Onsager's lower bound for Ac³³⁺

The actinium ion Ac³³⁺ has 56 electrons and a fixed nucleus, with H = Σᵢ(−½∇ᵢ² − 89/rᵢ) + W (continuum, nonrelativistic, atomic units), where W sums 1/rᵢⱼ over 1540 pairs. Bound its lowest energy E by replacing W with a one-electron potential.

Bounds are rounded outwards (lower ones down, upper ones up). Gaps and percentages come from the printed numbers.

The Hartree–Fock determinant [Kr] 4d¹⁰ 4f¹⁰ ⁵I gives E ≤ −23184. Its repulsion, 6374, is a spherical Hartree energy of 6742 less X = 368 for exchange and self-interaction. Dropping W leaves hydrogenic shells with 2, 8, 18 and 28 electrons, so E ≥ −89²(2/2 + 8/8 + 18/18 + 28/32) ≥ −30694.

Smear each electron into a unit cloud ∝ exp(−|x − xᵢ|²/s²). By Newton's theorem two clouds repel by at most 1/rᵢⱼ, and the 56 clouds minus any screening charge σ have positive Coulomb energy, a square that we drop. If σ is a sum of Gaussians with charges q and radii a,

W ≥ Σᵢu(rᵢ) − D,  u(r) = Σq erf(r/√(a² + s²))/r − 1/(√(2π)s),  D = ΣΣqq′/√(π(a² + a′²)).

The electrons are now independent, so E is at least the sum of the 56 lowest levels of −½∇² − 89/r + u, less D. One Gaussian, with q = 48.6, a = 0.16 and s = 0.046, makes u = 48.6 erf(r/√0.027716)/r − 1/(0.046√(2π)) and D = 48.6²/(0.16√(2π)) ≤ 5889.29. Sturm counts bound the levels from below, per electron: 1s² −3641.27, 2s² −688.96, 2p⁶ −683.61, 3s² −199.65, 3p⁶ −191.95, 3d¹⁰ −174.71, 4s² −90.65, 4p⁶ −86.53, 4d¹⁰ −77.78, 4f¹⁰ −63.36, so E ≥ −18172.10 − 5889.29 ≥ −24062.

Mean radii run from 0.017 to 0.37, so let each electron take, at each r, the allowed s that makes u largest. Each row refits the parameters (the first four rows start from the later ones), and its gap is measured from −23184.

Gaussians in σ | total charge | allowed widths | E ≥ | gap | gap/X | seconds
1 | 48.6 | 0.046 | −24062 | 878 | 2.39 | 0.5
3 | 55.8 | 0.038 | −23813 | 629 | 1.71 | 0.6
4 | 56 | 0.023, 0.068 | −23626 | 442 | 1.20 | 0.8
4 | 56.07 | 0.019, 0.042, 0.094 | −23578 | 394 | 1.07 | 0.8
1 | 47.6 | all | −23902 | 718 | 1.95 | 0.4
2 | 54.2 | all | −23564 | 380 | 1.03 | 0.5
3 | 55.8 | all | −23537 | 353 | 0.959 | 1
4 | 55.8 | all | −23534 | 350 | 0.951 | 2

Of the first row's gap, more Gaussians alone remove 28%, free widths alone 18%, and both 60%.

With the single width 0.038, (q, a) = (6, 0.048), (15.4, 0.11), (34.4, 0.29) gives D ≤ 6375.57 and, per electron, the lower bounds 1s² −3583.43, 2s² −660.03, 2p⁶ −647.77, 3s² −196.22, 3p⁶ −187.59, 3d¹⁰ −168.34, 4s² −80.83, 4p⁶ −76.62, 4d¹⁰ −68.02, 4f¹⁰ −56.03, so E ≥ −17436.80 − 6375.57 ≥ −23813.

The last row's (q, a) = (1.6, 0.016), (6.2, 0.046), (15.7, 0.12), (32.3, 0.3) gives D ≤ 6632.26 (the unrounded sum of self-energies near 63.8, 333, 819, 1387 and cross terms near 230, 234, 194, 855, 745, 1771). At a few radii, with one term for each Gaussian and the smeared electron's self-energy last, adding the terms as rounded:

r | best s | u(r) | screened charge 89 − ru
0.01 | 0.012 | 83 + 145 + 147 + 121 − 33 = 463 | 84.4
0.02 | 0.014 | 65 + 138 + 145 + 121 − 28 = 441 | 80.2
0.05 | 0.023 | 31.6 + 103.0 + 137.3 + 120.0 − 17.3 = 374.6 | 70.3
0.1 | 0.037 | 16.0 + 61.0 + 116.2 + 116.3 − 10.8 = 298.7 | 59.1
0.2 | 0.062 | 8.0 + 31.0 + 75.7 + 104.0 − 6.4 = 212.3 | 46.5
0.5 | 0.15 | 3.20 + 12.40 + 31.39 + 62.34 − 2.66 = 106.67 | 35.7
1 | 0.40 | 1.60 + 6.20 + 15.69 + 32.15 − 1.00 = 54.64 | 34.4

Its lowest levels, beside those of the bare nucleus:

subshell | electrons | −89²/2n² | level ≥ | running sum
1s | 2 | −3961 | −3513.54 | −7027.08
2s | 2 | −990 | −643.24 | −8313.56
2p | 6 | −990 | −624.57 | −12060.98
3s | 2 | −440 | −191.37 | −12443.72
3p | 6 | −440 | −182.08 | −13536.20
3d | 10 | −440 | −164.42 | −15180.40
4s | 2 | −248 | −75.31 | −15331.02
4p | 6 | −248 | −70.97 | −15756.84
4d | 10 | −248 | −62.82 | −16385.04
4f | 10 | −248 | −51.67 | −16901.74

So E ≥ −16901.74 − 6632.26 ≥ −23534, and the gap of 350 is 1.5% of the upper bound's size and 5.5% of the repulsion. Deleting each Gaussian in turn, without refitting, costs 57, 390, 1010 and 1500.

Evaluating each step in the determinant splits the gap (uncertified):

source | first row | last row
smearing | 389 | 153
square: clouds about their spherical mean | 248 | 194
square: that mean minus σ | 207 | 1
the rest: orbital relaxation, mesh and rounding | 34 | 2

The hole energy, u minus the potential of σ, stands in for exchange. Per electron:

orbital | ⟨r⟩ | s there | exchange | hole energy | ratio
1s | 0.017 | 0.013 | −31.3 | −47.8 | 1.5
2s | 0.071 | 0.029 | −13.0 | −22.7 | 1.7
2p | 0.060 | 0.026 | −13.0 | −25.2 | 1.9
3s | 0.18 | 0.057 | −6.62 | −12.1 | 1.8
3p | 0.17 | 0.054 | −6.49 | −12.7 | 2.0
3d | 0.15 | 0.049 | −6.35 | −13.4 | 2.1
4s | 0.37 | 0.11 | −3.49 | −6.42 | 1.8
4p | 0.37 | 0.11 | −3.33 | −6.52 | 2.0
4d | 0.36 | 0.11 | −3.05 | −6.55 | 2.1
4f | 0.34 | 0.10 | −2.86 | −6.54 | 2.3

Summed over the determinant's electrons, hole energies overshoot exchange by 33, 93, 119 and 97 in shells n = 1, 2, 3 and 4. The gap is 7.0 times the 4f orbital's binding energy, 50.0, far too coarse for ionization energies.